Seven quantum particles joined as a network of 11 bonds: bounds from springs

Seven distinguishable particles of mass 1 move in the two-dimensional continuum at zero total momentum. They are bonded along 14, 15, 23, 26, 27, 35, 37, 46, 47, 56, 67, and H = Σpᵢ²/2mᵢ + Σ_bonds v(r), with ħ = 1. Bound the ground-state energy E for v = −1/√r and v = r⁴.

Bounds are rounded outwards (lower ones down, upper ones up), and the constants in their formulas in the safe direction. Percentages come from the printed numbers.

If the kinetic energy is at least Σap², with each p conjugate to its bond, then E is at least the sum of the lowest levels e(a) of ap² + v. The naive split divides each particle's 1/2m equally among its bonds. Any springs kr²/2 on the bonds give a split that wastes nothing: if their ground state has ⟨r²⟩ = D on a bond, then a = kD²/2 and p = Σₗ⟨rₗ·r⟩pₗ/⟨r²⟩ (optimized Hall–Post). In the tables D, a and e are rounded down in turn, and sums count each bond of a row. For k = 1 the normal modes' z = ω² solve z⁶ − 22z⁵ + 195z⁴ − 888z³ + 2181z² − 2722z + 1337 = 0, and are 1.43, 2.40, 3.45, 3.78, 5.15, 5.79, so Σω = ΣD ≈ 11.22.
bonds | naive a | D | a
14 | 1/4 + 1/6 = 5/12 | 1.13911 | 0.64878
15 | 1/4 + 1/6 = 5/12 | 1.13851 | 0.64810
23 | 1/6 + 1/6 = 1/3 | 1.02451 | 0.52481
26 | 1/6 + 1/8 = 7/24 | 0.98693 | 0.48701
27 | 1/6 + 1/8 = 7/24 | 0.96168 | 0.46241
35 | 1/6 + 1/6 = 1/3 | 1.06671 | 0.56893
37 | 1/6 + 1/8 = 7/24 | 0.98506 | 0.48517
46 | 1/6 + 1/8 = 7/24 | 0.98999 | 0.49004
47 | 1/6 + 1/8 = 7/24 | 1.00448 | 0.50449
56 | 1/6 + 1/8 = 7/24 | 1.01337 | 0.51345
67 | 1/8 + 1/8 = 1/4 | 0.91266 | 0.41647

For v = −1/√r, scaling gives e(a) ≥ −0.645655/a^(1/3). The best springs obey k ∝ 1/D^(5/4), solved by iteration (0.06 s) and rounded.
bond | naive e | e at k = 1 | tuned k | D | a | e
14 | −0.8645 | −0.7459 | 0.61 | 1.41785 | 0.61314 | −0.7601
15 | −0.8645 | −0.7461 | 0.6 | 1.42924 | 0.61281 | −0.7602
23 | −0.9312 | −0.8005 | 0.82 | 1.11935 | 0.51370 | −0.8062
26 | −0.9736 | −0.8207 | 0.89 | 1.04777 | 0.48853 | −0.8198
27 | −0.9736 | −0.8350 | 0.93 | 1.01198 | 0.47620 | −0.8269
35 | −0.9312 | −0.7792 | 0.73 | 1.22776 | 0.55019 | −0.7880
37 | −0.9736 | −0.8217 | 0.87 | 1.06612 | 0.49442 | −0.8166
46 | −0.9736 | −0.8190 | 0.85 | 1.08613 | 0.50136 | −0.8128
47 | −0.9736 | −0.8111 | 0.84 | 1.09679 | 0.50523 | −0.8107
56 | −0.9736 | −0.8064 | 0.79 | 1.14808 | 0.52064 | −0.8026
67 | −1.0250 | −0.8646 | 1 | 0.95236 | 0.45349 | −0.8404
Summing over bonds gives E ≥ −10.4580 (naive), −8.8502 (k = 1) and −8.8443 (tuned k). Parabolas α + 0.185 kr²/2 that touch v lie above it, so envelope theory gives Σα + Σω ≤ −10.7905 + 10.0417 × √0.185, and E ≤ −6.4714. A Gaussian with variances sD has ⟨H⟩ ≤ 2.5105/s − 10.982/s^(1/4), so E ≤ −8.4858 at s = 0.887. Write it as exp(−ρ²/4s). Any function of this hyperradius ρ sees at most −0.83684∇² − 19.892/√ρ in 12 dimensions, the operator that reproduces those terms, so E ≤ −8.5550.
Thus −8.8443 ≤ E ≤ −8.5550. Relative to the best upper bound, the three splits fall short by 22%, 3.5% and 3.4%, and the envelope misses by 24%. Tuning the springs closes 2% of the gap left at k = 1.

For v = r⁴, scaling gives e(a) ≥ 2.34482 a^(2/3). The best springs obey k ∝ D, solved by iteration (0.07 s) and rounded.
bond | naive e | e at k = 1 | tuned k | D | a | e
14 | 1.308 | 1.75728 | 1 | 1.14877 | 0.65983 | 1.77717
15 | 1.308 | 1.75605 | 1 | 1.14667 | 0.65742 | 1.77284
23 | 1.127 | 1.52561 | 0.93 | 1.06743 | 0.52982 | 1.53530
26 | 1.031 | 1.45144 | 0.91 | 1.03791 | 0.49015 | 1.45767
27 | 1.031 | 1.40214 | 0.89 | 1.01511 | 0.45854 | 1.39431
35 | 1.127 | 1.60996 | 0.96 | 1.09627 | 0.57686 | 1.62488
37 | 1.031 | 1.44778 | 0.9 | 1.03325 | 0.48042 | 1.43832
46 | 1.031 | 1.45746 | 0.9 | 1.03692 | 0.48384 | 1.44514
47 | 1.031 | 1.48597 | 0.92 | 1.05039 | 0.50752 | 1.49191
56 | 1.031 | 1.50351 | 0.92 | 1.05204 | 0.50912 | 1.49505
67 | 0.930 | 1.30767 | 0.85 | 0.97063 | 0.40040 | 1.27381
Summing over bonds gives E ≥ 11.986 (naive), 16.70487 (k = 1) and 16.70640 (tuned k). Parabolas α + 2.76 kr²/2 that touch v lie below it, so envelope theory gives Σα + Σω ≥ −4.496 + 10.810 × √2.76, and E ≥ 13.462. A Gaussian with variances sD has ⟨H⟩ ≤ 2.7028/s + 99.029 s², so E ≤ 16.966 at s = 0.239. Functions of its hyperradius see at most −0.90094∇² + 0.58946 ρ⁴ in 12 dimensions, so E ≤ 16.887.
Thus 16.70640 ≤ E ≤ 16.887. Relative to the best upper bound, the three splits fall short by 29%, 1.1% and 1.1%, and the envelope misses by 20%. Tuning the springs closes under 1% of the gap left at k = 1.